Seven quantum particles joined as a network of 17 bonds: bounds from springs

Seven distinguishable particles of mass 1 move in the three-dimensional continuum at zero total momentum. They are bonded along 12, 14, 15, 16, 24, 25, 26, 34, 35, 36, 37, 45, 46, 47, 56, 57, 67, and H = Σpᵢ²/2mᵢ + Σ_bonds v(r), with ħ = 1. Bound the ground-state energy E for v = −1/√r and v = r⁶.

Bounds are rounded outwards (lower ones down, upper ones up), and the constants in their formulas in the safe direction. Percentages come from the printed numbers.

If the kinetic energy is at least Σap², with each p conjugate to its bond, then E is at least the sum of the lowest levels e(a) of ap² + v. The naive split divides each particle's 1/2m equally among its bonds. Any springs kr²/2 on the bonds give a split that wastes nothing: if their ground state has ⟨r²⟩ = (3/2)D on a bond, then a = kD²/2 and p = Σₗ⟨rₗ·r⟩pₗ/⟨r²⟩ (optimized Hall–Post). In the tables D, a and e are rounded down in turn, and sums count each bond of a row. For k = 1 the normal modes' z = ω² solve (z − 3)(z − 5)²(z − 7)³ = 0, and are 3, 5, 5, 7, 7, 7, so Σω = ΣD ≈ 14.14.
bonds | naive a | D | a
12, 37 | 1/8 + 1/8 = 1/4 | 0.89442 | 0.39999
14, 15, 16, 24, 25, 26, 34, 35, 36, 47, 57, 67 | 1/8 + 1/12 = 5/24 | 0.84039 | 0.35312
45, 46, 56 | 1/12 + 1/12 = 1/6 | 0.75592 | 0.28570

For v = −1/√r, scaling gives e(a) ≥ −0.438042/a^(1/3). The best springs obey k ∝ 1/D^(5/4), solved by iteration (0.06 s) and rounded.
bond | naive e | e at k = 1 | tuned k | D | a | e
12 (×2) | −0.696 | −0.59452 | 0.75 | 0.9975 | 0.3731 | −0.60848
14 (×12) | −0.739 | −0.61974 | 0.84 | 0.9117 | 0.3491 | −0.62211
45 (×3) | −0.796 | −0.66509 | 1 | 0.7930 | 0.3144 | −0.64421
Summing over bonds gives E ≥ −12.648 (naive), −10.62119 (k = 1) and −10.61491 (tuned k). Parabolas α + 0.0883 kr²/2 that touch v lie above it, so envelope theory gives Σα + (3/2)Σω ≤ −14.560 + 19.600 × √0.0883, and E ≤ −8.735. A Gaussian with variances sD has ⟨H⟩ ≤ 4.8998/s − 15.016/s^(1/4), so E ≤ −10.305 at s = 1.43. Write it as exp(−ρ²/4s). Any function of this hyperradius ρ sees at most −1.0889∇² − 30.382/√ρ in 18 dimensions, the operator that reproduces those terms, so E ≤ −10.361.
Thus −10.61491 ≤ E ≤ −10.361. Relative to the best upper bound, the three splits fall short by 22%, 2.5% and 2.5%, and the envelope misses by 16%. Tuning the springs closes 2% of the gap left at k = 1.

For v = r⁶, scaling gives e(a) ≥ 4.33859 a^(3/4). The best springs obey k ∝ D², solved by iteration (0.05 s) and rounded.
bond | naive e | e at k = 1 | tuned k | D | a | e
12 (×2) | 1.533 | 2.1821 | 1 | 0.91669 | 0.42016 | 2.2641
14 (×12) | 1.337 | 1.9874 | 0.92 | 0.88056 | 0.35667 | 2.0023
45 (×3) | 1.131 | 1.6954 | 0.79 | 0.81311 | 0.26115 | 1.5849
Summing over bonds gives E ≥ 22.503 (naive), 33.2992 (k = 1) and 33.3105 (tuned k). Parabolas α + 3.37 kr²/2 that touch v lie below it, so envelope theory gives Σα + (3/2)Σω ≥ −12.372 + 20.222 × √3.37, and E ≥ 24.750. A Gaussian with variances sD has ⟨H⟩ ≤ 5.0558/s + 1191.5 s³, so E ≤ 34.761 at s = 0.194. Functions of its hyperradius see at most −1.1236∇² + 0.15045 ρ⁶ in 18 dimensions, so E ≤ 34.343.
Thus 33.3105 ≤ E ≤ 34.343. Relative to the best upper bound, the three splits fall short by 34%, 3.0% and 3.0%, and the envelope misses by 28%. Tuning the springs closes 1% of the gap left at k = 1.